Lowest level of a polyomino of 15 squares with free and hard walls

A · B C ·
D E F G ·
H I J K L
M N O · ·

In the union of these 15 unit squares, a particle has the energy ∫|∇ψ|² + ∮αψ², so that ∂ψ/∂n + αψ = 0 on the boundary. Here α = ∞ (hard, ψ = 0) along the left of ADHM, the bottom of MNO and the left of B; and α = 0 (free, or Neumann) on every other wall. Bound the lowest eigenvalue λ, in the continuum. Which shared edges matter most to the lower bound?

Bounds are rounded outwards (lower ones down, upper ones up). Gaps and losses come from the printed bounds.

Along a straight run of squares, the energy per unit probability is at least the lowest level of an interval with the same length and end coefficients.

direction | runs | length | α at the ends | level ≥
along x | A | 1 | 0, ∞ | 2.467
along x | BC | 2 | 0, ∞ | 0.616
along x | DEFG | 4 | 0, ∞ | 0.154
along x | HIJKL | 5 | 0, ∞ | 0.098
along x | MNO | 3 | 0, ∞ | 0.274
along y | ADHM, BFJO | 4 | 0, ∞ | 0.154
along y | CGK | 3 | 0, 0 | 0
along y | EIN | 3 | 0, ∞ | 0.274
along y | L | 1 | 0, 0 | 0

No square's two runs are cheaper than K's, so slicing gives λ ≥ 0.098.

From above, try a piecewise bilinear ψ with these corner values:

 0  0  0  6  8  ·
 0  1  0  7  9  ·
 0  1  4  8 12 16
 0  1  3  7 14 16
 0  0  0  0  ·  ·

Summed over A to O, ∫|∇ψ|² = (4 + 256 + 30 + 6 + 46 + 228 + 82 + 6 + 40 + 102 + 192 + 64 + 4 + 34 + 190)/6 = 214 and ∫ψ² = (4 + 508 + 2040 + 12 + 100 + 924 + 2956 + 12 + 202 + 1140 + 3876 + 7600 + 4 + 52 + 316)/36 = 1097/2. So λ ≤ 428/1097 ≤ 0.3902.

Hersch's method gives each shared edge its own number p, and adds p∫ψ² over that edge to the energy on one side and −p∫ψ² on the other, which changes nothing in total. Each square then separates into intervals with these Robin coefficients at their ends (α at walls), and λ is at least the lowest square's level. The table gives each interval's two coefficients and its ground state, with rounded constants and coordinates measured within the square, and adds up the exact levels, each rounded down.

square | x ends: ground state | y ends: ground state | level ≥
A | (∞, 0): sin(πx/2) | (−1.32, 0): cosh(1.47(1−y)) | 2.467 − 2.155 = 0.312
B | (∞, −0.58): sin(1.08x) | (−0.67, 0): cosh(0.922(1−y)) | 1.159 − 0.850 = 0.309
C | (0.58, 0): cos(0.695(1−x)) | (−0.17, 0): cosh(0.424(1−y)) | 0.483 − 0.181 = 0.302
D | (∞, −1.27): sinh(0.925x) | (0.22, 1.32): cos(1.08y − 0.20) | −0.856 + 1.174 = 0.318
E | (1.27, −0.44): sin(0.460x + 0.35) | (0.1, 0): cos(0.311(1−y)) | 0.211 + 0.096 = 0.307
F | (0.44, −0.47): cosh(0.489x + 1.5) | (0, 0.67): cos(0.737y) | −0.240 + 0.543 = 0.303
G | (0.47, 0): cos(0.636(1−x)) | (−0.23, 0.17): cosh(0.318(1−y) + 0.60) | 0.404 − 0.102 = 0.302
H | (∞, −1.01): sinh(0.173x) | (0.83, −0.22): cos(0.595y − 0.95) | −0.031 + 0.353 = 0.322
I | (1.01, −0.61): sinh(0.437x + 0.46) | (0.79, −0.1): cos(0.703y − 0.84) | −0.191 + 0.493 = 0.302
J | (0.61, −0.67): cosh(0.691x + 1.4) | (1.08, 0): cos(0.885(1−y)) | −0.478 + 0.782 = 0.304
K | (0.67, −0.34): sin(0.303x + 0.43) | (0, 0.23): cos(0.462y) | 0.092 + 0.213 = 0.305
L | (0.34, 0): cos(0.552(1−x)) | (0, 0): 1 | 0.304
M | (∞, −1.06): sinh(0.427x) | (∞, −0.83): sin(0.702y) | −0.183 + 0.492 = 0.309
N | (1.06, −0.68): sinh(0.551x + 0.58) | (∞, −0.79): sin(0.777y) | −0.304 + 0.604 = 0.300
O | (0.68, 0): cos(0.742(1−x)) | (∞, −1.08): sinh(0.494y) | 0.550 − 0.244 = 0.306

Hence λ ≥ 0.300, set by N. Subdividing tightens this. Each row below uses the optimal p on its grid for the lower bound, and Rayleigh–Ritz with piecewise biquadratic functions for the upper one. Graded parts grow as 1:3:5:… from both ends.

parts per side | numbers p | functions | lower | upper | gap/upper | time
1 | 20 | 63 | 0.304 | 0.349 | 13% | 8 ms
2 equal | 100 | 247 | 0.317 | 0.344 | 7.8% | 20 ms
4 graded | 440 | 975 | 0.327 | 0.339 | 3.5% | 60 ms
8 graded | 1840 | 3871 | 0.3323 | 0.3369 | 1.4% | 0.2 s
16 graded | 7520 | 15423 | 0.3344 | 0.3362 | 0.54% | 1.0 s

The undivided squares give 0.3048 with optimal p. Here one edge at a time is held at p = 0, a plain Neumann cut, and the others are re-optimized.

edge | size of its best p | λ ≥ | loss
K–L | 0.34 | 0 | 0.3048
J–K | 0.67 | 0.2154 | 0.0894
B–C | 0.58 | 0.2508 | 0.0540
J–O | 1.08 | 0.2512 | 0.0536
F–G | 0.47 | 0.2740 | 0.0308
G–K | 0.23 | 0.2785 | 0.0263
B–F | 0.67 | 0.2793 | 0.0255
D–E | 1.27 | 0.2810 | 0.0238
I–J | 0.60 | 0.2901 | 0.0147
E–F | 0.45 | 0.2904 | 0.0144
C–G | 0.17 | 0.2953 | 0.0095
H–I | 1.02 | 0.2964 | 0.0084
I–N | 0.79 | 0.2973 | 0.0075
A–D | 1.32 | 0.3016 | 0.0032

No other edge costs more than the last row. The largest p, 1.32 at A–D, isn't the most needed: its two squares hold 0.2% of the best trial state, and those of K–L hold 57%.